Order of two Bloch levels at Y in an orthorhombic lattice with space group Pca2₁

A particle in the infinite continuum has H = −∇² + V, with

V = 0.6 C₁ − 0.6 C₂ − 0.8 C₃ − 0.8 C₄
C₁ = cos y
C₂ = sin 2z
C₃ = sin x sin y
C₄ = sin 2x cos z

The coordinates are the phases bᵢ·r of the cell's reciprocal basis, so ∇² = ∂x² + 1.5∂y² + 0.5∂z², with energies in units of ħ²b₁²/2m. Reciprocal vectors G = (h, j, l) have integer entries, and |G|² = h² + 1.5j² + 0.5l².

At Bloch vector k = (0, 1/2, 0), sector A is even under (x, y, z) → (−x + π, y, z + π) and (x + π, −y, z). Sector B is even under (−x + π, y, z + π), and odd under (x + π, −y, z). Bound their lowest levels, E_A and E_B, and Δ = E_B − E_A.

Bounds are rounded outwards (lower ones down, upper ones up). Percentages, and bounds on Δ for this V, come from the printed numbers.

Term by term V ≥ −(0.6×1 + 0.6×1 + 0.8×1 + 0.8×1) = −2.8, and subdividing the cell proves V ≥ v = −2.08.

Sector A has symmetrized waves of kinetic energy 0.375, 1.375, 1.875, …, of which twelve are needed.

function | kinetic energy t | mean square
f₁ = cos(y/2) | 0.375 | 1/2
f₂ = sin x sin(y/2) | 1.375 | 1/4
f₃ = cos(y/2) sin 2z | 2.375 | 1/4
f₄ = sin x sin(y/2) sin 2z | 3.375 | 1/8
f₅ = cos(3y/2) | 3.375 | 1/2
f₆ = sin x sin(3y/2) | 4.375 | 1/4
f₇ = sin 2x cos(y/2) sin z | 4.875 | 1/8
f₈ = sin 2x cos(y/2) cos z | 4.875 | 1/8
f₉ = cos(3y/2) sin 2z | 5.375 | 1/4
f₁₀ = sin x sin(3y/2) sin 2z | 6.375 | 1/8
f₁₁ = cos(y/2) cos 4z | 8.375 | 1/4
f₁₂ = sin 2x cos(y/2) sin 3z | 8.875 | 1/8

C₁f₁ = (1/2) f₁ + (1/2) f₅
C₂f₁ = f₃
C₃f₁ = (1/2) f₂ + (1/2) f₆
C₄f₁ = f₈
Vf₁ = 0.3 f₁ − 0.4 f₂ − 0.6 f₃ + 0.3 f₅ − 0.4 f₆ − 0.8 f₈
C₁f₃ = (1/2) f₃ + (1/2) f₉
C₂f₃ = (1/2) f₁ − (1/2) f₁₁
C₃f₃ = (1/2) f₄ + (1/2) f₁₀
C₄f₃ = (1/2) f₇ + (1/2) f₁₂
Vf₃ = −0.3 f₁ + 0.3 f₃ − 0.4 f₄ − 0.4 f₇ + 0.3 f₉ − 0.4 f₁₀ + 0.3 f₁₁ − 0.4 f₁₂

So f₁ has energy θ = 0.375 + 0.3 = 0.675, and squared couplings (after normalization) w₂ = 0.4²/2 = 0.08, w₃ = 0.6²/2 = 0.18, w₅ = 0.3² = 0.09, w₆ = 0.4²/2 = 0.08 and w₈ = 0.8²/4 = 0.16. Orthogonal to f₁ and f₃, H ≥ t + v ≥ 1.375 − 2.08 = −0.705. So E = −0.77 is a lower bound if the Schur complement of H − E on f₁ and f₃ is nonnegative. Each other function lowers that by at most the product of its couplings over t + v − E, which leaves 1/2 × [[a, b], [b, c]], with
a = 1.445 − 0.08/0.065 − 0.09/2.065 − 0.08/3.065 − 0.16/3.565 ≥ 0.099
c = 1.7225 − 0.04/2.065 − 0.04/3.565 − 0.045/4.065 − 0.04/5.065 − 0.045/7.065 − 0.04/7.565 ≥ 1.661
b = −0.3
As a > 0 and ac ≥ b², E_A ≥ −0.77. From above, f₁ + u f₃ has energy (0.675 − 0.6 u + 1.3375 u²)/(1 + 0.5 u²), and u = 0.29 gives E_A ≤ 0.59.

Sector B starts at t = 0.375, 1.375, 1.875, …, of which twelve are needed.

function | t | mean square
g₁ = sin(y/2) | 0.375 | 1/2
g₂ = sin x cos(y/2) | 1.375 | 1/4
g₃ = sin(y/2) sin 2z | 2.375 | 1/4
g₄ = sin x cos(y/2) sin 2z | 3.375 | 1/8
g₅ = sin(3y/2) | 3.375 | 1/2
g₆ = sin x cos(3y/2) | 4.375 | 1/4
g₇ = sin 2x sin(y/2) cos z | 4.875 | 1/8
g₈ = sin 2x sin(y/2) sin z | 4.875 | 1/8
g₉ = sin(3y/2) sin 2z | 5.375 | 1/4
g₁₀ = sin x cos(3y/2) sin 2z | 6.375 | 1/8
g₁₁ = sin(y/2) cos 4z | 8.375 | 1/4
g₁₂ = sin 2x sin(y/2) sin 3z | 8.875 | 1/8

C₁g₁ = −(1/2) g₁ + (1/2) g₅
C₂g₁ = g₃
C₃g₁ = (1/2) g₂ − (1/2) g₆
C₄g₁ = g₇
Vg₁ = −0.3 g₁ − 0.4 g₂ − 0.6 g₃ + 0.3 g₅ + 0.4 g₆ − 0.8 g₇
C₁g₃ = −(1/2) g₃ + (1/2) g₉
C₂g₃ = (1/2) g₁ − (1/2) g₁₁
C₃g₃ = (1/2) g₄ − (1/2) g₁₀
C₄g₃ = (1/2) g₈ + (1/2) g₁₂
Vg₃ = −0.3 g₁ − 0.3 g₃ − 0.4 g₄ − 0.4 g₈ + 0.3 g₉ + 0.4 g₁₀ + 0.3 g₁₁ − 0.4 g₁₂

Here θ = 0.375 − 0.3 = 0.075, and w₂ = 0.4²/2 = 0.08, w₃ = 0.6²/2 = 0.18, w₅ = 0.3² = 0.09, w₆ = 0.4²/2 = 0.08 and w₇ = 0.8²/4 = 0.16. Keeping g₁ and g₃, with E = −0.817 below 1.375 − 2.08:
a = 0.892 − 0.08/0.112 − 0.09/2.112 − 0.08/3.112 − 0.16/3.612 ≥ 0.065
c = 1.446 − 0.04/2.112 − 0.04/3.612 − 0.045/4.112 − 0.04/5.112 − 0.045/7.112 − 0.04/7.612 ≥ 1.3856
b = −0.3
As a > 0 and ac ≥ b², E_B ≥ −0.817. From above, g₁ + u g₃ has energy (0.075 − 0.6 u + 1.0375 u²)/(1 + 0.5 u²), and u = 0.29 gives E_B ≤ −0.011.

So far −1.407 ≤ Δ ≤ 0.759, which leaves the order open. Now let P project on a sector's n functions of least kinetic energy, listed above or not. Ritz's upper bound ignores the rest. Schur's lower bound keeps the couplings to them, but lowers V to −2.08 among them. Aronszajn's lowers W = V + 2.08 ≥ 0 to WP(PWP)⁻¹PW, and also bounds the second level, which Temple's inequality needs.

sector | n | Ritz (upper) | Schur | Aronszajn | Temple | (upper − best lower)/splitting | time
A | 1 | 0.68 | −0.78 | −0.74 | no bound | 303% | 3 ms
A | 4 | 0.51 | −0.08 | −0.01 | no bound | 111% | 2 ms
A | 9 | 0.374 | 0.294 | 0.300 | −0.086 | 16% | 3 ms
A | 23 | 0.3360 | 0.3261 | 0.3266 | 0.2281 | 2.0% | 4 ms
A | 51 | 0.32851 | 0.32830 | 0.32831 | 0.32424 | 0.043% | 7 ms
A | 116 | 0.3283359 | 0.3283324 | 0.3283325 | 0.3282081 | 0.00072% | 21 ms
B | 1 | 0.08 | −0.84 | −0.77 | no bound | 181% | 2 ms
B | 4 | 0.03 | −0.38 | −0.32 | −1.88 | 75% | 2 ms
B | 9 | −0.078 | −0.179 | −0.170 | −0.279 | 20% | 2 ms
B | 23 | −0.1385 | −0.1417 | −0.1415 | −0.1532 | 0.64% | 4 ms
B | 51 | −0.14075 | −0.14102 | −0.14102 | −0.14287 | 0.058% | 7 ms
B | 116 | −0.14098085 | −0.14098174 | −0.14098173 | −0.14099420 | 0.00019% | 20 ms

Hence −0.46931763 ≤ Δ ≤ −0.46931335, and B is lower. Among all the levels at this k (uncertified), E_A is band 3 and E_B is band 1.

First-order perturbation theory gives Δ = −0.6. Second order gives 0.675 − 0.08/1 − 0.18/2 − 0.09/3 − 0.08/4 − 0.16/4.5 ≈ 0.4194 for A, which is provably too high, by about 19% of |Δ|. For B it gives 0.075 − 0.08/1 − 0.18/2 − 0.09/3 − 0.08/4 − 0.16/4.5 ≈ −0.1806, which is provably too low, by about 8.4% of |Δ|.

With λV in place of V, second order predicts Δ ≈ −0.6 λ.

λ | predicted | certified Δ
−1 | 0.600 | [0.469, 0.470]
0.25 | −0.150 | [−0.149, −0.148]
0.5 | −0.300 | [−0.286, −0.285]
1 | −0.600 | [−0.470, −0.469]
2 | −1.20 | [−0.442, −0.441]
4 | −2.40 | [−0.212, −0.210]